12 repelling beads joined by 18 springs

Classical beads a to l move in three dimensions. Each of the springs ab, ae, al, bc, bh, bj, cd, de, dh, ef, ek, fg, gh, gk, hi, ij, jk, kl has the energy r²/2, and each of the 66 pairs of beads adds −ln r, r being their distance. Springs can cross. Enclose the lowest energy E₀.

Bounds are rounded outwards (lower ones down, upper ones up), the best c down, and energies in other dimensions up. Gaps come from the printed bounds.

For any w > 0, −ln r ≥ m(w) − wr²/2 with m = (1 + ln w)/2, and equality at w = 1/r². Giving each pair a weight w leaves Σ m(w) plus a quadratic form in the positions, with the matrix Ω = L − L(w), where L is the springs' graph Laplacian and L(w) that of the weights. So Ω ⪰ 0 proves E₀ ≥ Σ m(w).

Equal weights. The degrees are 3, 4, 2, 3, 4, 2, 3, 4, 2, 3, 4, 2, and det(λ − L) = λ(λ − 1)(λ − 3)²(λ − 4)(λ − 5)(λ³ − 10λ² + 27λ − 20)². Its lowest nonzero root, 1, must cover the eigenvalue 12w of L(w), so w = 0.08333 (rounded down) and E₀ ≥ −49.01.

Paths. There are 18, 32, 16 pairs at graph distances D = 1, 2, 3. Try w = c/D². By Cauchy–Schwarz a pair's r² is at most D times the sum of r² along a shortest path, so it loads each spring there by c/D, shared equally among such paths. The loads, divided by c, are
ab de gh jk: 1 + 5/2 + (13/4)/3 = 4.5833
bh ek: 1 + 4/2 + (17/6)/3 = 3.9444
ae bj dh gk: 1 + 4/2 + (11/6)/3 = 3.6111
bc ef hi kl: 1 + 3/2 + (35/12)/3 = 3.4722
al cd fg ij: 1 + 2/2 + (31/12)/3 = 2.8611
Loads up to 1 keep Ω ⪰ 0, so c ≈ 0.2182. The unrounded c gives m ≈ −0.2612, −0.9544, −1.3598 and E₀ ≥ −57.00. Testing Ω directly allows c = 0.3362, for −42.74.

Free weights. E is convex in the Gram matrix of the beads, so its minimum in 11 dimensions is easy to find, and its unrounded distances give the best w, here rounded down.
pairs | D | r | w | m
ab de gh jk | 1 | 2.288 | 0.191 | −0.3277
ae bj dh gk | 1 | 1.840 | 0.295 | −0.1104
al cd fg ij | 1 | 1.602 | 0.389 | 0.0279
bc ef hi kl | 1 | 1.932 | 0.267 | −0.1603
bh ek | 1 | 1.778 | 0.316 | −0.0760
ac df gi jl | 2 | 3.527 | 0.0803 | −0.7610
ad aj dg gj | 2 | 3.032 | 0.108 | −0.6128
af cj di gl | 2 | 3.645 | 0.0752 | −0.7938
ah bg dk ej | 2 | 3.334 | 0.0899 | −0.7045
ak bd eg hj | 2 | 1.950 | 0.262 | −0.1697
be bk eh hk | 2 | 2.696 | 0.137 | −0.4939
bi ch el fk | 2 | 2.688 | 0.138 | −0.4903
bl ce fh ik | 2 | 3.551 | 0.0792 | −0.7679
ag dj | 3 | 3.317 | 0.0908 | −0.6995
ai cg dl fj | 3 | 4.442 | 0.0506 | −0.9919
bf ck ei hl | 3 | 4.315 | 0.0537 | −0.9622
cf cl fi il | 3 | 5.069 | 0.0389 | −1.1234
ci fl | 3 | 3.909 | 0.0654 | −0.8636
Ω has the diagonal 1.26, 2.034, 0.724, 1.26, 2.034, 0.724, 1.26, 2.034, 0.724, 1.26, 2.034, 0.724, and exact elimination finds only the positive pivots 1.26, 1.51, 0.412, 0.645, 0.814, 0.344, 0.431, 0.02, 0.304, 0.01, 0.01. So E₀ ≥ −37.046. Weights of 14 digits (0.01 s) give −36.982501, and with the best of 150 descents in 3D,
−36.982501 ≤ E₀ ≤ −36.982500.

Relative to the spring energy, which the virial theorem fixes at 33, the gap is 36% with equal weights, 61% with paths, 17% with the best c and under 0.0001% with free weights. The relaxed optimum spans 3 dimensions (numerically), with Σx² = 27.4, 14.7, 14.7 along its principal axes. The best energies found in 1D (−17.1005) and in 2D (−33.7299) obey the same bound.